Raising a lower bound for paired electrons, a few operators at a time: 8 electrons in 7 orbitals of aminocarbene with the three bonds at N each 24° out of plane

Aminocarbene (CH₃N, SMILES [CH]N), with the three bonds at N each 24° out of plane. Bond lengths in Å: C–N 1.30; C–H3 1.11. We keep 8 electrons in 7 localized RHF/def2-SVP orbitals, and freeze the other 8. Filled in the mean field: 1 = σ(C–N), 2 = σ(C–H3), 3 = p(C) + sp(N), 4 = sp(C). Empty: 5 = π*(C–N), 6 = σ*(C–H3), 7 = σ*(C–N).

We keep only the states in which every orbital is empty or holds a pair (seniority zero), so that each orbital is a pseudospin. Let b_p remove the pair from orbital p, and n_p = b_p†b_p. Operators on different orbitals commute, b_p b_p = 0 and b_p b_p† = 1 − n_p. Then H = Σ ε_p n_p + Σ_(p<q) [V_pq n_p n_q + K_pq (b_p†b_q + b_q†b_p)], where ε is the energy of a pair, V the repulsion of two pairs and K the exchange integral. It is defined by these rounded values, in millihartree, and any others are zero.
ε1 = −8327, ε2 = −6513, ε3 = −6330, ε4 = −6008, ε5 = −6210, ε6 = −4974, ε7 = −5815
V12 = 1602, V13 = 2154, V14 = 1672, V15 = 2021, V16 = 1654, V17 = 2518, V23 = 1209, V24 = 1645, V25 = 1789, V26 = 2232, V27 = 1727, V34 = 1253, V35 = 1522, V36 = 1233, V37 = 2008, V45 = 1907, V46 = 1723, V47 = 1839, V56 = 1832, V57 = 2075, V67 = 1789
K12 = 12, K13 = 69, K14 = 17, K15 = 22, K16 = 14, K17 = 151, K23 = 5, K24 = 20, K25 = 33, K26 = 153, K27 = 24, K34 = 8, K35 = 88, K36 = 5, K37 = 31, K45 = 62, K46 = 34, K47 = 38, K56 = 27, K57 = 41, K67 = 27

E₀ is the lowest energy of this H for 4 pairs. Leaving out states can only raise the energy, so a lower bound for this H is not one for the whole active space. ⟨H⟩ is linear in the moments, the expectation values of normal-ordered products. As H is real, we can take the state to be real, so that a product and its adjoint have the same moment. Minimizing ⟨H⟩ over all values of the moments that meet a chosen set of necessary conditions is a semidefinite program, and gives a lower bound (the moment or sum-of-squares hierarchy, or bootstrap).

The conditions that we impose are:
- Products of occupations have the moments of some probability distribution over determinants with 4 pairs. Any other moment has the box bounds ±0.5.
- The square O†O has ⟨O†O⟩ ≥ 0 for every real combination O of the operators in a chosen basis, so that their moment matrix ⟨A†B⟩ is positive semidefinite. The basis can hold products of b, b† and n on up to two orbitals. The matrix has a block for each change in the number of pairs: b (with nb), b† (with nb†), b†b (with 1, n and nn), bb and b†b†. A moment enters the program when it first appears in H or in a condition, so a larger basis can bring new unknowns. So we test a candidate on the known part of its matrix, leaving out the operators whose products with it are new moments.

This H is small enough to diagonalize, so we do that first. To make a trial state, we take the main kets of the exact lowest state, and optimize and round their amplitudes. This trial state, which we don't normalize, gives an upper bound. Its kets list the orbitals that hold a pair.
ψ = 200|1 2 3 4⟩ − 21|1 2 3 5⟩ − 18|1 3 4 6⟩ − 14|1 2 4 5⟩ − 11|2 3 4 7⟩ − 4|1 3 4 5⟩ − 4|1 2 3 6⟩ − 3|1 2 3 7⟩ + 2|1 3 5 6⟩ − 2|1 2 4 7⟩ + |1 4 5 6⟩ − |1 3 4 7⟩ + |2 3 5 7⟩ + |3 4 6 7⟩
Its energy is U ≈ −17680.100, and its correlation energy, counted from its first ket, is 37. The orbitals hold 1.99, 1.98, 1.99, 1.98, 0.03, 0.02 and 0.01 electrons. By the gap we mean U minus the lower bound, and by a gain or loss a rise or fall of the lower bound. We also use E₀ to judge our progress and decide when to stop.

We start with these operators in the basis:
Block b: b1, b2, b3, b4, b5, b6, b7
The bound is then −17792.3.

At each step we look for single operators or small groups that would rule out the current minimizer, and shortlist them, mainly by cheap estimates that use ψ. We try each candidate by solving again, and keep the one that raises the bound most per operator. Those that we show or work through are picked afterwards: the winner, and a sample that favours large gains and violations. Choices are made before rounding, and ties or very near ties are broken arbitrarily. Gains, losses and computed bounds follow from the rounded gaps, so a very small gain or loss shows as zero. Moments, matrix entries, weights and other diagnostics are each rounded from unrounded values, so they can disagree in the last digits, or show as zero when small. Numbers are computed in floating point unless they are called proved. Proved bounds are rounded outwards, and the windows between them come from the printed numbers, as do percentages. By the minimizer we mean the optimal moments, taken near their analytic centre if they aren't unique.

In tables, O combines the new operators, and perhaps some already in the basis, so that its square has a negative average at the minimizer.

Steps 1 to 5, showing only what we keep:
step | gap | add | O | ⟨O†O⟩ | in ψ | gain
1 | 112.2 | n1b3 | b3 − 0.9 n1b3 + 0.4 b1 | −0.23 | 0.17 | 58.4
2 | 53.8 | n2b4 | b4 − 0.9 n2b4 + 0.4 b2 | −0.23 | 0.18 | 11.1
3 | 42.7 | n1b4 | b4 − 0.9 n1b4 + 0.4 b1 | −0.23 | 0.17 | 10.1
4 | 32.6 | n2b1 | b1 − 0.9 n2b1 + 0.5 b2 | −0.23 | 0.27 | 7.1
5 | 25.46 | n3b1 | b1 + b3 − n3b1 − 0.9 n1b3 | −0.15 | 0.019 | 6.97

The dual solution is a certificate: it writes ⟨H⟩ as the bound plus nonnegative terms, such as weighted squares. A term's slack is its value in ψ, so the slacks add up to the gap and show where the bound, or ψ, falls short. In a tight certificate, an operator's square can therefore have a large weight only if the operator nearly annihilates ψ. A certificate's split into squares isn't unique, so squares that we quote in different places can come from different splits. If a square averages to −v at the minimizer, forcing it up to zero should raise the bound by about kv²/2, where k is its stiffness. A new operator often gains more than that, since it allows other squares too. One extra solve gives the stiffness of every square: 1/k = gᵀ(∇²Φ)⁻¹g, where g is the gradient of that average with respect to the independent moments, and Φ = −μ Σ log det is the interior-point solver's barrier, summed over the blocks and scalar inequalities, at the central path's point with μ = gap/200.

Step 6. The gap is 18.49. We try 30 candidates, and show 9.
Terms with most slack, taking at most one from each block: the square of b5 + 0.67 b7 + 0.41 b4 + 0.26 b6 + … with weight 466 has 6.5; 587⟨n1n2n4n5⟩ has 2.8.
(a) The minimizer has ⟨n2b3†b4⟩ = 0.5 (0.01 in ψ; coefficient 0 in ⟨H⟩), ⟨n2⟩ = 0.99, ⟨n3⟩ = 1.00 and ⟨n2n4⟩ = 0.92. For O = b3† − 0.9 n2b4†,
⟨O†O⟩ = [1 − ⟨n3⟩] + 0.81[⟨n2⟩ − ⟨n2n4⟩] − 1.8⟨n2b3†b4⟩ = 0.00 + 0.06 − 0.90 = −0.84, against 0.001 in ψ.
Adding b3† and n2b4† would give the enlarged matrix the lowest eigenvalue −0.47, whose eigenvector's square has stiffness 53, which suggests a gain of 5.9. They gain 2.03.
(b) The minimizer has ⟨b3†b5⟩ = −0.23 (−0.07 in ψ; coefficient 176 in ⟨H⟩, counting every term with this moment), ⟨n3n5⟩ = 0.060 (0.01 in ψ) and ⟨n5⟩ = 0.060. For O = b5 − 0.7 n3b5 + 0.2 b3,
⟨O†O⟩ = ⟨n5⟩ + 0.49⟨n3n5⟩ + 0.04⟨n3⟩ − 1.4⟨n3n5⟩ + 0.4⟨b3†b5⟩ = 0.060 + 0.029 + 0.040 − 0.084 − 0.092 = −0.047, against 0.018 in ψ.
Adding n3b5 would bring in 7 new moments, and give eigenvalue −0.031 and stiffness 7900, so we expect 3.8. It gains 4.14.
Gains from other candidates: b3†b2 and b4†b2 → 2.03; n1b7 → 2.00; n3b4 → 1.78; n4b3 → 1.21; b4† and n2b3† → 2.03; n2b3† and n3b2† → 0.22; n2b4† and n4b3† → 2.04.
We keep n3b5.

Step 7. The gap is 14.35. We try 32 candidates, and show 9.
The off-diagonal moments that lower the minimizer's energy most, relative to ψ, are ⟨b1†b7⟩ = −0.086 (−0.054 in ψ; coefficient 302 in ⟨H⟩), ⟨b2†b3⟩ = −0.50 (0.00 in ψ; coefficient 10 in ⟨H⟩) and ⟨b2†b4⟩ = −0.08 (0.00 in ψ; coefficient 40 in ⟨H⟩).
The minimizer has ⟨n2b4†b5⟩ = −0.0897 (−0.102 in ψ; coefficient 0 in ⟨H⟩), ⟨n2n5⟩ = 0.02018 (0.016 in ψ), ⟨n4⟩ = 0.980, ⟨n5⟩ = 0.0202, ⟨n2n4⟩ = 0.9705 and ⟨b4†b5⟩ = −0.0933. For O = b5 − 0.9 n2b5 + 0.3 b4 − 0.3 n2b4,
⟨O†O⟩ = ⟨n5⟩ + 0.81⟨n2n5⟩ + 0.09⟨n4⟩ + 0.09⟨n2n4⟩ − 1.8⟨n2n5⟩ + 0.6⟨b4†b5⟩ − 0.6⟨n2b4†b5⟩ − 0.18⟨n2n4⟩ = 0.21209 (diagonal) − 0.21317 (cross terms) = −0.00108, against 0.00089 in ψ.
Adding n2b5 would bring in 5 new moments, and give eigenvalue −0.0010 and stiffness 150000, so we expect 0.08. It gains 0.18.
Other candidates:
add | lowest eigenvector of the enlarged matrix | eigenvalue −v | eigenvector's square in ψ | k | kv²/2 | gain
b1†b7, n1n2 | b1†b7 + 0.09 n1n2 | −0.0070 | 0.0010 | 130000 | 3.2 | 4.03
n1b2 | 0.5 b2 − 0.5 n2b1 − 0.5 n1b2 + 0.3 b1 + … | −0.028 | 0.0047 | 900 | 0.35 | 0.43
n1b7 | 0.8 b7 − 0.5 n1b7 + 0.04 n2b1 + … | −0.0043 | 0.00073 | 350000 | 3.2 | 4.05
n2b3 | 0.7 n2b3 − 0.4 b3 − 0.4 n1b3 − 0.4 b2 + … | −0.16 | 0.15 | 35 | 0.45 | 0.55
n2b6 | 0.9 n2b6 + 0.5 b6 + 0.05 b2 + … | −0.00067 | 0.00011 | 31000 | 0.01 | 0.02
n1b2†, n2b3† | 0.7 n2b3† + 0.7 n1b2† | −0.49 | 0.008 | 13 | 1.6 | 0.56
b1b3, b3b7 | b3b7 + 0.09 b1b3 | −0.0069 | 0.0012 | 120000 | 2.9 | 2.09
b1†b2†, b2†b4†, b2†b6† | 0.7 b2†b6† − 0.6 b2†b4† − 0.4 b1†b2† | −0.0091 | 0.00043 | 66000 | 2.7 | 1.86
We keep n1b7. The new certificate has n1b7 in the square of b7 − n1b7 + 0.22 b4 − 0.22 n1b4 + …, with weight 1110.

Step 8. The gap is 10.30. We try 31 candidates, and show 10.
Terms with most slack: the square of b5 + 0.99 b7 + 0.86 b4 + 0.64 b6 + … with weight 178 has 4.6.
(a) The minimizer has ⟨b2†b4⟩ = −0.08 (0.00 in ψ; coefficient 40 in ⟨H⟩), ⟨n2⟩ = 0.99, ⟨n4⟩ = 0.99 and ⟨n2n4⟩ = 0.982. For O = b2 + b4 − n2b4 − n4b2,
⟨O†O⟩ = ⟨n2⟩ + ⟨n4⟩ + 2⟨n2n4⟩ + 2⟨b2†b4⟩ − 4⟨n2n4⟩ = 0.990 + 0.990 + 1.964 − 0.160 − 3.928 = −0.144, against 0.027 in ψ.
Adding n4b2 would bring in 9 new moments, and give eigenvalue −0.040 and stiffness 2600, so we expect 2.1. It gains 1.34.
(b) The minimizer has ⟨b2†b3⟩ = −0.5 (0.00 in ψ; coefficient 10 in ⟨H⟩), ⟨b3†b4⟩ = −0.44 (0.01 in ψ; coefficient 16 in ⟨H⟩) and ⟨n3⟩ = 1.00. For O = b3† + 0.8 b2† + 0.7 b4†,
⟨O†O⟩ = [1 − ⟨n3⟩] + 0.64[1 − ⟨n2⟩] + 0.49[1 − ⟨n4⟩] + 1.6⟨b2†b3⟩ + 1.4⟨b3†b4⟩ + 1.12⟨b2†b4⟩ = 0.00 + 0.01 + 0.00 − 0.80 − 0.62 − 0.09 = −1.50, against 0.03 in ψ.
Adding b2†, b3† and b4† would give eigenvalue −0.70 and stiffness 22, so we expect 5.4. They gain 3.21.
Gains from other candidates: b2†b1, b3†b1 and b4†b1 → 2.88; n1b2 → 0.42; n2b3 → 0.70; n3b2 → 0.73; n4b1 → 0.92; b2†, b3† and n2b4† → 3.06; b2†, b4† and n2b3† → 3.05; b2†, n2b3† and n2b4† → 3.06.
We keep n4b2. To see why n4b2 and b2 go together, note that n4b2|1 2 3 4⟩ = b2|1 2 3 4⟩. So this ket of ψ is annihilated by n4b2 − b2. Its square averages to 0.011 in ψ, against 1.0 for n4b2 alone. The new certificate has n4b2 in the square of n2b4 − 0.95 b4 − 0.43 b2 + 0.43 n4b2 + …, with weight 29.

Step 9. The gap is 8.96. We try 32 candidates, and show 8.
Off the diagonal, the energy is lowered most by ⟨b3†b4⟩ = −0.42 (0.01 in ψ; coefficient 16 in ⟨H⟩), ⟨b2†b3⟩ = −0.5 (0.00 in ψ; coefficient 10 in ⟨H⟩), ⟨b1†b4⟩ = −0.06 (0.00 in ψ; coefficient 34 in ⟨H⟩) and ⟨b1†b7⟩ = −0.060 (−0.054 in ψ; coefficient 302 in ⟨H⟩).
The minimizer has ⟨n2b1†b4⟩ = −0.060 (0.00 in ψ; coefficient 0 in ⟨H⟩), ⟨n2⟩ = 0.995, ⟨n1n2⟩ = 0.99 and ⟨n2n4⟩ = 0.98. For O = b1†b2 + 0.9 b4†b2,
⟨O†O⟩ = [⟨n2⟩ − ⟨n1n2⟩] + 0.81[⟨n2⟩ − ⟨n2n4⟩] + 1.8⟨n2b1†b4⟩ = 0.005 + 0.012 − 0.108 = −0.091, against 0.014 in ψ.
Adding b1†b2 and b4†b2 would give eigenvalue −0.053 and stiffness 2000, so we expect 2.8. They gain 0.89.
Other candidates:
add | eigenvector | −v | in ψ | k | kv²/2 | gain
b2†b1, b3†b1, b4†b1 | 0.7 b3†b1 + 0.5 b2†b1 + 0.5 b4†b1 | −0.65 | 0.015 | 17 | 3.6 | 1.99
n3b2 | 0.7 n3b2 − 0.4 b2 − 0.4 n4b2 − 0.2 b3 + … | −0.19 | 0.25 | 21 | 0.38 | 0.50
n4b1 | 0.6 n1b4 + 0.6 n4b1 − 0.3 b4 − 0.3 n2b4 + … | −0.038 | 0.0085 | 3900 | 2.8 | 1.05
n4b6 | 0.8 n4b6 + 0.5 b6 + 0.07 n4b2 + 0.06 b2 + … | −0.011 | <0.0001 | 6400 | 0.39 | 0.16
n1b4†, n4b1† | 0.7 n4b1† + 0.7 n1b4† | −0.052 | 0.0076 | 2200 | 3.0 | 1.05
n4b1†, n3b4† | 0.7 n4b1† + 0.7 n3b4† | −0.052 | 0.0077 | 2100 | 2.8 | 1.03
n2b3†, n3b2† | 0.7 n2b3† + 0.7 n3b2† | −0.50 | 0.008 | 11 | 1.4 | 0.49
We keep n4b1. The new certificate has n4b1 in the square of n1b4 − b4 + 0.31 n1b7 + 0.11 n4b1 + …, with weight 111.

Step 10. The gap is 7.91. We try 30 candidates, and show 9.
The minimizer has ⟨b2†b3⟩ = −0.5 (0.00 in ψ; coefficient 10 in ⟨H⟩), ⟨n2⟩ = 1.00, ⟨n3⟩ = 1.00 and ⟨n2n3⟩ = 0.99. For O = b2 − 0.9 n3b2 + 0.4 b3,
⟨O†O⟩ = ⟨n2⟩ + 0.81⟨n2n3⟩ + 0.16⟨n3⟩ − 1.8⟨n2n3⟩ + 0.8⟨b2†b3⟩ = 1.00 + 0.80 + 0.16 − 1.78 − 0.40 = −0.22, against 0.18 in ψ.
Adding n3b2 would bring in 5 new moments, and give eigenvalue −0.19 and stiffness 22, so we expect 0.40. It gains 0.52.
Other candidates:
add | eigenvector | −v | in ψ | k | kv²/2 | gain
b2†b1, b3†b1, b4†b1 | 0.7 b3†b1 + 0.5 b2†b1 + 0.5 b4†b1 | −0.65 | 0.015 | 18 | 3.8 | 2.00
n1b2 | 0.6 n2b1 + 0.6 n1b2 − 0.3 b2 − 0.3 n4b2 + … | −0.038 | 0.0073 | 930 | 0.67 | 0.48
n3b4 | 0.8 n3b4 − 0.3 n2b4 − 0.3 b4 − 0.3 n1b4 + … | −0.17 | 0.25 | 21 | 0.30 | 0.64
n4b3 | 0.7 n4b3 − 0.4 n1b3 − 0.4 b3 − 0.2 n3b5 + … | −0.13 | 0.15 | 32 | 0.27 | 0.63
b2†, b3†, n1b4† | 0.7 b3† + 0.5 b2† + 0.5 n1b4† | −0.65 | 0.015 | 17 | 3.6 | 2.01
b2†, n1b3†, n1b4† | 0.7 n1b3† + 0.5 b2† + 0.5 n1b4† | −0.65 | 0.015 | 18 | 3.8 | 2.00
n1b2†, n1b3†, n1b4† | 0.7 n1b3† + 0.5 n1b2† + 0.5 n1b4† | −0.65 | 0.015 | 18 | 3.8 | 2.00
n2b3†, n3b2† | 0.7 n2b3† + 0.7 n3b2† | −0.50 | 0.008 | 11 | 1.4 | 0.52
We keep b2†, b3† and n1b4†. The new certificate has n1b4† in the square of b2† + 0.82 n1b4† + 0.5 b3†, with weight 5.8.

Step 11. The gap is 5.90. We try 32 candidates.
Slack in each block or other part of the certificate, leaving out any that rounds to zero: determinants 0.6, b 5.1, b† 0.2.
Terms with most slack: the square of b5 + 0.87 b7 + 0.56 b6 + 0.46 b1 + … with weight 318 has 2.6.
Off the diagonal, the energy is lowered most by ⟨b2†b5⟩ = −0.051 (−0.020 in ψ; coefficient 66 in ⟨H⟩), ⟨b2†b6⟩ = −0.095 (−0.089 in ψ; coefficient 306 in ⟨H⟩) and ⟨b1†b2⟩ = −0.07 (0.00 in ψ; coefficient 24 in ⟨H⟩).
As a check, we then solve for each operator not yet in block b, with these gains: n1b2 → 0.63; n1b5 → 0.01; n1b6 → 0.58; n2b3 → 0.00; n2b5 → 0.05; n2b6 → 0.26; n2b7 → 0.00; n3b2 → 0.00; n3b4 → 0.01; n3b6 → 0.00; n3b7 → 0.23; n4b3 → 0.00; n4b5 → 0.72; n4b6 → 0.28; n4b7 → 0.21; n5b1 → 0.01; n5b2 → 0.00; n5b3 → 0.05; n5b4 → 0.00; n5b6 → 0.00; n5b7 → 0.44; n6b1 → 0.26; n6b2 → 0.04; n6b3 → 0.00; n6b4 → 0.13; n6b5 → 0.00; n6b7 → 0.00; n7b1 → 0.01; n7b2 → 0.00; n7b3 → 0.03; n7b4 → 0.02; n7b5 → 0.10; n7b6 → 0.00.
The best of these is also the best of our candidates. We keep n4b5. The new certificate has n4b5 in the square of n3b5 + 0.7 n4b5 − 0.23 b5 + 0.04 n1b4 + …, with weight 327.

Step 12. The gap is 5.18. We try 31 candidates, and show 7.
add | eigenvector | −v | in ψ | k | kv²/2 | gain
n4b3 | 0.6 n4b3 − 0.4 b5 + 0.4 b2 − 0.3 n4b2 + … | −0.071 | 0.0071 | 120 | 0.30 | 0.93
b1†, n2b1†, n4b2† | 0.6 n4b2† + 0.4 b1† + 0.4 n2b1† + 0.4 b2† + … | −0.16 | 0.013 | 150 | 1.9 | 0.84
n2b1† | 0.7 n2b1† + 0.7 b2† + 0.09 n1b4† | −0.071 | 0.0066 | 640 | 1.6 | 0.70
n4b1† | 0.7 n4b1† + 0.7 b2† + 0.08 n1b4† − 0.03 b3† | −0.072 | 0.0063 | 630 | 1.6 | 0.68
n4b2† | 0.7 n4b2† + 0.7 b3† + 0.1 n1b4† − 0.07 b2† | −0.090 | 0.0089 | 45 | 0.18 | 0.12
n4b3† | 0.7 n4b3† + 0.7 b2† + 0.1 n1b4† − 0.05 b3† | −0.091 | 0.0094 | 44 | 0.18 | 0.11
b1†b2†, b2†b6† | 0.7 b1†b2† − 0.7 b2†b6† | −0.0071 | 0.00024 | 46000 | 1.2 | 0.65
We keep n4b3.

Step 13. The gap is 4.25. We try 31 candidates, and show 8.
Slack by part: determinants 0.05, b 3.95, b† 0.25.
Terms with most slack: the square of b7 + 0.8 b1 − 0.8 n2b1 + 0.73 b6 + … with weight 148 has 1.8.
(a) The minimizer has ⟨b1†b2⟩ = −0.074 (0.00 in ψ; coefficient 24 in ⟨H⟩), ⟨n2⟩ = 0.994 and ⟨n1n2⟩ = 0.99. For O = b2† + n2b1†,
⟨O†O⟩ = [1 − ⟨n2⟩] + [⟨n2⟩ − ⟨n1n2⟩] + 2⟨b1†b2⟩ = 0.006 + 0.004 − 0.148 = −0.138, against 0.012 in ψ.
Adding n2b1† would give eigenvalue −0.071 and stiffness 480, so we expect 1.2. It gains 0.76.
(b) The minimizer has ⟨n1⟩ = 1.00. For O = b1† + b2†,
⟨O†O⟩ = [1 − ⟨n1⟩] + [1 − ⟨n2⟩] + 2⟨b1†b2⟩ = 0.000 + 0.006 − 0.148 = −0.142, against 0.012 in ψ.
Adding b1† would give eigenvalue −0.071 and stiffness 480, so we expect 1.2. It gains 0.76.
Gains from other candidates: n1b6 → 0.67; b6† → 0.31; b6†, n2b1† and n4b2† → 1.91; n3b1† → 0.13; n4b1† → 0.76; b1†b2† and b2†b6† → 0.67.
We keep n2b1†. The new certificate has n2b1† in the square of b2† + 0.35 n2b1† + 0.15 n1b4† + 0.08 b3†, with weight 25, and its cross terms with n2b1† supply 17 of the coefficient 24 of ⟨b1†b2⟩ in ⟨H⟩.

Step 14. The gap is 3.49. We try 31 candidates, and show 9.
Off the diagonal, the energy is lowered most by ⟨b2†b6⟩ = −0.096 (−0.089 in ψ; coefficient 306 in ⟨H⟩), ⟨b1†b7⟩ = −0.060 (−0.054 in ψ; coefficient 302 in ⟨H⟩), ⟨b3†b5⟩ = −0.075 (−0.069 in ψ; coefficient 176 in ⟨H⟩) and ⟨b1†b3⟩ = −0.005 (0.001 in ψ; coefficient 138 in ⟨H⟩).
add | eigenvector | −v | in ψ | k | kv²/2 | gain
n1b5 | 0.8 n1b5 + 0.4 n3b5 + 0.3 b5 − 0.1 n4b5 + … | −0.0050 | 0.0017 | 22000 | 0.28 | 0.19
n3b2 | 0.5 n3b2 − 0.5 b5 − 0.5 n4b5 − 0.4 b2 + … | −0.018 | 0.0022 | 370 | 0.06 | 0.05
n4b6 | 0.8 n4b6 + 0.5 b6 + 0.07 n4b2 + 0.06 b2 + … | −0.015 | 0.0002 | 22000 | 2.5 | 0.91
b6† | b2† + 0.2 n1b4† + 0.1 n2b1† + 0.1 b6† + … | −0.010 | 0.0013 | 40000 | 2.0 | 0.89
n1b7† | 0.9 n2b1† + 0.4 b3† + 0.2 b2† + 0.06 n1b7† + … | −0.0037 | 0.0028 | 88000 | 0.60 | 0.48
n4b2† | 0.7 n4b2† + 0.7 b3† + 0.2 n2b1† − 0.04 b2† + … | −0.018 | 0.0077 | 420 | 0.07 | 0.06
n2b6† | b2† + 0.1 n2b1† + 0.1 n2b6† | −0.0089 | 0.00054 | 40000 | 1.6 | 0.82
n4b3† | 0.7 b2† + 0.7 n4b3† − 0.2 b3† + 0.07 n2b1† + … | −0.018 | 0.0069 | 420 | 0.07 | 0.06
b2b4, b4b6 | b4b6 + 0.1 b2b4 | −0.0090 | 0.00003 | 57000 | 2.3 | 0.90
We keep n4b6. Note that n4b6|1 3 4 6⟩ = n4b2|1 2 3 4⟩. These kets have amplitudes −18 and 200 in ψ, so they cancel in n4b6 + 0.09 n4b2. Its square averages to 0.000002 in ψ, against 0.0079 for n4b6 alone. The new certificate has n4b6 in the square of n4b6 − 0.48 b6 + 0.09 n4b2 − 0.05 b2 + …, with weight 3252.

Step 15. The gap is 2.580. We try 31 candidates, and show 9.
Slack by part: determinants 0.07, b 2.14, b† 0.37.
Terms with most slack: the square of b7 + 0.68 n4b5 + 0.36 n4b6 + 0.27 b1 + … with weight 574 has 0.8; the square of b2† + 0.79 n1b4† + 0.71 n2b1† + 0.19 b3† with weight 13 has 0.36.
(a) The minimizer has ⟨n1b2†b4⟩ = −0.0088 (0.004 in ψ; coefficient 0 in ⟨H⟩), ⟨n1⟩ = 0.996, ⟨n2⟩ = 0.992, ⟨n5⟩ = 0.02, ⟨n1n4⟩ = 0.986, ⟨b2†b5⟩ = −0.025 and ⟨n1b4†b5⟩ = −0.111. For O = n1b4† + 0.7 b2† + 0.1 b5†,
⟨O†O⟩ = [⟨n1⟩ − ⟨n1n4⟩] + 0.49[1 − ⟨n2⟩] + 0.01[1 − ⟨n5⟩] + 1.4⟨n1b2†b4⟩ + 0.2⟨n1b4†b5⟩ + 0.14⟨b2†b5⟩ = 0.0100 + 0.0039 + 0.0098 − 0.0123 − 0.0222 − 0.0035 = −0.0143, against 0.0075 in ψ.
Adding b5† would give eigenvalue −0.013 and stiffness 6300, so we expect 0.53. It gains 0.469.
(b) The minimizer has ⟨n1b2†b4⟩ = −0.009 (0.004 in ψ; coefficient 0 in ⟨H⟩). For A = n1b4†, B = b2† and C = n4b5†,
⟨A†A⟩ = ⟨n1⟩ − ⟨n1n4⟩ = 0.010
⟨A†B⟩ = ⟨n1b2†b4⟩ = −0.009, ⟨B†B⟩ = 1 − ⟨n2⟩ = 0.008
⟨A†C⟩ = ⟨n1b4†b5⟩ = −0.111, ⟨B†C⟩ = ⟨n4b2†b5⟩ = −0.02, ⟨C†C⟩ = ⟨n4⟩ − ⟨n4n5⟩ = 0.98
So O = A + 0.7B + 0.1C has ⟨O†O⟩ = −0.014, against 0.0075 in ψ.
Adding n4b5† would give eigenvalue −0.013 and stiffness 6600, so we expect 0.56. It gains 0.448.
Gains from other candidates: b1†b4 and b7†b4 → 0.183; n1b5 → 0.192; n3b2 → 0.049; n4b7 → 0.233; n2b3† → 0.014; n3b5† → 0.329; b1b4 and b4b7 → 0.183.
We keep b5†. Note that n1b4†|1 2 3 5⟩ = b5†|1 2 3 4⟩. These kets have amplitudes −21 and 200 in ψ, so they cancel in n1b4† + 0.1 b5†. Its square averages to 0.00067 in ψ, against 0.011 for n1b4† alone. The new certificate has b5† in the square of n1b4† + 0.41 n2b1† + 0.36 b3† + 0.15 b5† + …, with weight 52.

Step 16. The gap is 2.111. We try 31 candidates, and show 8.
(a) The minimizer has ⟨n4b1†b2⟩ = −0.011 (0.000 in ψ; coefficient 0 in ⟨H⟩). For A = n2b1† and B = n4b2†,
⟨A†A⟩ = ⟨n2⟩ − ⟨n1n2⟩ = 0.003
⟨A†B⟩ = ⟨n4b1†b2⟩ = −0.0111, ⟨B†B⟩ = ⟨n4⟩ − ⟨n2n4⟩ = 0.008
So O = A + 0.8B has ⟨O†O⟩ = −0.010, against 0.0087 in ψ.
Adding n4b2† would give eigenvalue −0.0067 and stiffness 5300, so we expect 0.12. It gains 0.061. The new minimizer satisfies this square mainly by moving ⟨n4b1†b2⟩ from −0.0111 to −0.0045.
(b) The minimizer has ⟨b1†b3⟩ = −0.004 (0.001 in ψ; coefficient 138 in ⟨H⟩). For A = b1†, B = b3†, C = b5† and D = b7†,
⟨A†A⟩ = 1 − ⟨n1⟩ = 0.0035
⟨A†B⟩ = ⟨b1†b3⟩ = −0.0045, ⟨B†B⟩ = 1 − ⟨n3⟩ = 0.0062
⟨A†C⟩ = ⟨b1†b5⟩ = −0.013, ⟨B†C⟩ = ⟨b3†b5⟩ = −0.074, ⟨C†C⟩ = 1 − ⟨n5⟩ = 0.98
⟨A†D⟩ = ⟨b1†b7⟩ = −0.059, ⟨B†D⟩ = ⟨b3†b7⟩ = −0.015, ⟨C†D⟩ = ⟨b5†b7⟩ = 0.00, ⟨D†D⟩ = 1 − ⟨n7⟩ = 1.00
So O = A + B + 0.1C + 0.1D has ⟨O†O⟩ = −0.012, against 0.0023 in ψ.
Adding b1† and b7† would give eigenvalue −0.0093 and stiffness 40000, so we expect 1.7. They gain 0.968, and separately they gain 0.473 and 0.292.
Gains from other candidates: n3b2 → 0.050; n5b3 → 0.176; b1† → 0.473; n4b2†, n3b5† and n4b6† → 0.461; n3b5† → 0.237; b1b4, b4b5 and b4b7 → 0.072.
We keep b1† and b7†. Note that b1†|2 3 4 7⟩ = b7†|1 2 3 4⟩. These kets have amplitudes −11 and 200 in ψ, so they cancel in b1† + 0.055 b7†. Its square averages to 0.000018 in ψ, against 0.0030 for b1† alone. The new certificate has b7† in the square of b1† + 0.13 b3† + 0.08 n1b4† + 0.06 b7† + …, with weight 492, and its cross terms with b7† supply 63 of the coefficient 302 of ⟨b1†b7⟩ in ⟨H⟩.

Step 17. The gap is 1.143. We try 31 candidates.
Off the diagonal, the energy is lowered most by ⟨b1†b7⟩ = −0.0564 (−0.0544 in ψ; coefficient 302 in ⟨H⟩), ⟨b4†b5⟩ = −0.108 (−0.103 in ψ; coefficient 124 in ⟨H⟩), ⟨b3†b5⟩ = −0.0716 (−0.0685 in ψ; coefficient 176 in ⟨H⟩) and ⟨b1†b5⟩ = −0.007 (0.000 in ψ; coefficient 44 in ⟨H⟩).
As a check, we then solve for each operator not yet in block b†, with these gains: b4† → 0.087; b6† → 0.254; n1b2† → 0.003; n1b3† → 0.004; n3b1† → 0.005; n4b1† → 0.016; n1b5† → 0.001; n5b1† → 0.000; n1b6† → 0.009; n6b1† → 0.000; n1b7† → 0.002; n7b1† → 0.001; n2b3† → 0.006; n3b2† → 0.049; n2b4† → 0.072; n4b2† → 0.028; n2b5† → 0.000; n5b2† → 0.009; n2b6† → 0.000; n6b2† → 0.000; n2b7† → 0.000; n7b2† → 0.014; n3b4† → 0.009; n4b3† → 0.026; n3b5† → 0.233; n5b3† → 0.000; n3b6† → 0.000; n6b3† → 0.000; n3b7† → 0.000; n7b3† → 0.000; n4b5† → 0.130; n5b4† → 0.000; n4b6† → 0.211; n6b4† → 0.000; n4b7† → 0.002; n7b4† → 0.000; n5b6† → 0.000; n6b5† → 0.000; n5b7† → 0.000; n7b5† → 0.000; n6b7† → 0.000; n7b6† → 0.000.
The best of these is also the best of our candidates. We keep b6†. Note that b2†|1 3 4 6⟩ = b6†|1 2 3 4⟩. These kets have amplitudes −18 and 200 in ψ, so they cancel in b2† + 0.09 b6†. Its square averages to 0.00042 in ψ, against 0.0084 for b2† alone. The new certificate has b6† in the square of b2† + 0.32 b1† + 0.19 n1b4† + 0.09 b6† + …, with weight 460, and its cross terms with b6† supply 86 of the coefficient 306 of ⟨b2†b6⟩ in ⟨H⟩.

Step 18. The gap is 0.889. We try 30 candidates, and show 9.
(a) The minimizer has ⟨n4b5†b6⟩ = 0.00201 (0.00175 in ψ; coefficient 0 in ⟨H⟩), ⟨n6⟩ = 0.00822, ⟨n3n4⟩ = 0.983, ⟨n3n6⟩ = 0.00822, ⟨n4n5⟩ = 0.00525, ⟨n4b3†b5⟩ = −0.0682, ⟨n4b3†b6⟩ = −0.0010 and ⟨n3n4b5†b6⟩ = 0.00161. For O = b6 − n4b5 − 0.8 n3b6 − 0.07 n4b3,
⟨O†O⟩ = ⟨n6⟩ + ⟨n4n5⟩ + 0.64⟨n3n6⟩ + 0.0049⟨n3n4⟩ − 2⟨n4b5†b6⟩ − 1.6⟨n3n6⟩ − 0.14⟨n4b3†b6⟩ + 1.6⟨n3n4b5†b6⟩ + 0.14⟨n4b3†b5⟩ = 0.02355 (diagonal) − 0.02400 (cross terms) = −0.00045, against 0.000080 in ψ.
Adding n3b6 would bring in 8 new moments, and give eigenvalue −0.00034 and stiffness 71000, so we expect 0.004. It gains 0.005.
(b) The minimizer has ⟨b3†b5⟩ = −0.0707 (−0.0685 in ψ; coefficient 176 in ⟨H⟩), ⟨n3⟩ = 0.9947, ⟨n4⟩ = 0.9877 and ⟨n5⟩ = 0.0173. For O = b3† + 0.8 b5† − 0.72 n4b5†,
⟨O†O⟩ = [1 − ⟨n3⟩] + 0.64[1 − ⟨n5⟩] + 0.5184[⟨n4⟩ − ⟨n4n5⟩] + 1.6⟨b3†b5⟩ − 1.44⟨n4b3†b5⟩ − 1.152[⟨n4⟩ − ⟨n4n5⟩] = 0.0053 + 0.6289 + 0.5093 − 0.1131 + 0.0982 − 1.1318 = −0.0032, against 0.00061 in ψ.
Adding n4b5† would give eigenvalue −0.0022 and stiffness 30000, so we expect 0.073. It gains 0.199.
Gains from other candidates: b1†b2 and b1†b4 → 0.053; n5b1 → 0.005; n1b3† → 0.004; n3b1† → 0.006; n2b4† → 0.161; n4b3† → 0.129; b1†b2† and b1†b4† → 0.132.
We keep n4b5†. The new certificate has n4b5† in the square of n1b4† − 0.53 b3† + 0.28 n4b5† − 0.21 b5† + …, with weight 333.

Step 19. The gap is 0.690. We try 32 candidates, and show 8.
Terms with most slack: the square of n4b6 − 0.96 b7 + 0.64 n4b5 − 0.54 b5 + … with weight 291 has 0.23; the square of b1† + 0.25 b3† + 0.22 b2† + 0.17 n1b4† + … with weight 892 has 0.13.
(a) The minimizer has ⟨n2b3†b4⟩ = 0.0004 (0.007 in ψ; coefficient 0 in ⟨H⟩), ⟨n2⟩ = 0.992, ⟨n3⟩ = 0.995, ⟨n5⟩ = 0.02, ⟨n2n4⟩ = 0.980, ⟨b3†b5⟩ = −0.069 and ⟨n2b4†b5⟩ = −0.104. For O = b3† + n2b4† + 0.2 b5†,
⟨O†O⟩ = [1 − ⟨n3⟩] + [⟨n2⟩ − ⟨n2n4⟩] + 0.04[1 − ⟨n5⟩] + 2⟨n2b3†b4⟩ + 0.4⟨b3†b5⟩ + 0.4⟨n2b4†b5⟩ = 0.0050 + 0.0120 + 0.0392 + 0.0008 − 0.0276 − 0.0416 = −0.0122, against 0.0018 in ψ.
Adding n2b4† would give eigenvalue −0.0092 and stiffness 290, so we expect 0.012. It gains 0.164.
(b) The minimizer has ⟨b2†b4⟩ = −0.002 (0.004 in ψ; coefficient 40 in ⟨H⟩). For A = b2†, B = b4†, C = b6† and D = n4b5†,
⟨A†A⟩ = 1 − ⟨n2⟩ = 0.0084
⟨A†B⟩ = ⟨b2†b4⟩ = −0.0016, ⟨B†B⟩ = 1 − ⟨n4⟩ = 0.0117
⟨A†C⟩ = ⟨b2†b6⟩ = −0.088, ⟨B†C⟩ = ⟨b4†b6⟩ = −0.018, ⟨C†C⟩ = 1 − ⟨n6⟩ = 0.99
⟨A†D⟩ = ⟨n4b2†b5⟩ = −0.021, ⟨B†D⟩ = ⟨b4†b5⟩ = −0.105, ⟨C†D⟩ = ⟨n4b5†b6⟩ = 0.00, ⟨D†D⟩ = ⟨n4⟩ − ⟨n4n5⟩ = 0.98
So O = A + B + 0.1C + 0.1D has ⟨O†O⟩ = −0.010, against 0.0011 in ψ.
Adding b4† would give eigenvalue −0.0063 and stiffness 32000, so we expect 0.64. It gains 0.237.
Gains from other candidates: n2b6 → 0.030; n3b2 → 0.012; b4†, n2b4† and n4b2† → 0.289; n4b3† → 0.015; b1†b2† and b1†b4† → 0.133; b1†b3† and b1†b4† → 0.027.
We keep b4†.

With 22 operators added, the bound is −17680.553 and the gap is 0.453. We stop here, because little is left to gain in this way.

Gains from completing one block: b†b → 0.148; b → 0.143; b† → 0.148; bb → 0.034; b†b† → 0.045.
Putting every allowed operator into the basis would leave a gap of 0.305.

To see which of the first 18 choices still matter, we take each out of the final basis in turn:
operators | gain when added | loss if removed now
n1b3 | 58.4 | 0.000
n2b4 | 11.1 | 0.000
n1b4 | 10.1 | 0.364
n2b1 | 7.1 | 0.018
n3b1 | 6.97 | 0.000
n3b5 | 4.14 | 0.000
n1b7 | 4.05 | 0.016
n4b2 | 1.34 | 0.078
n4b1 | 1.05 | 0.000
b2†, b3†, n1b4† | 2.01 | 5.05
n4b5 | 0.72 | 0.537
n4b3 | 0.93 | 0.010
n2b1† | 0.76 | 0.018
n4b6 | 0.91 | 0.182
b5† | 0.469 | 0.358
b1†, b7† | 0.968 | 1.070
b6† | 0.254 | 0.478
n4b5† | 0.199 | 0.240

A cheaper search takes the candidate with the highest score per operator at each step, without trying the others. Let −v be the lowest eigenvalue that the candidate's block would have at the minimizer, and s the average in ψ of that eigenvector's square. From the same start, each score picks up to 13 operators, and stops sooner if it finds no candidate that fits. These are its picks, and the gap after each:
By the violation v: b1†, b2† and b4† → 80.4; b3† → 14.27; b5† → 10.36; b6† → 9.24; b7† → 1.665; n2b4† and n4b2† → 1.546; n4b2 → 1.375; n2b6 → 1.073; n2b4 → 1.047; n2b6† → 1.031.
By the relative violation v/(v + s): n2b6 → 111.7; n1b7 → 110.0; n3b5 → 101.1; n4b3 → 101.0; n3b2 → 100.5; n2b3 → 100.2; n3b6 → 100.2; n6b3 → 100.2; n4b2 → 91.2; n2b4 → 89.5; n4b6 → 89.5; n4b5 → 89.0; n5b3 → 88.9.
By their product v²/(v + s): b1†, b2† and b4† → 80.4; b3† → 14.27; b5† → 10.36; b6† → 9.24; b7† → 1.665; n2b4† and n4b2† → 1.546; n4b2 → 1.375; n2b6 → 1.073; n2b4 → 1.047; n2b6† → 1.031.
The search above left 5.18 after 13 operators.

The sum-of-squares certificate for the conditions that we chose, rounded to rational numbers and verified in exact arithmetic, proves E₀ ≥ −17680.553. These are some of its main squares:
weight | operator | slack
1466 | b7 − 0.07 n1b7 + 0.06 b1 + 0.03 b5 + … | 0.109
1129 | b1† + 0.17 b4† − 0.15 n1b4† + 0.12 b2† + … | 0.113
1077 | b6 + 0.16 n4b5 − 0.13 n4b6 + 0.09 b2 + … | 0.059
579 | b2† − 0.21 n2b1† + 0.09 b6† + 0.06 b5† + … | 0.029
510 | b3† + 0.19 b5† − 0.12 n4b5† + … | 0.032
351 | b4† + 0.25 n4b5† + 0.18 n1b4† − 0.13 b5† + … | 0.011

With the trial state, we have proved −17680.553 ≤ E₀ ≤ −17680.100, a window of 0.453, or 1.2% of ψ's correlation energy. Our earlier diagonalization gave E₀ ≈ −17680.405, so the lower bound is off by 0.148 and the upper by 0.305.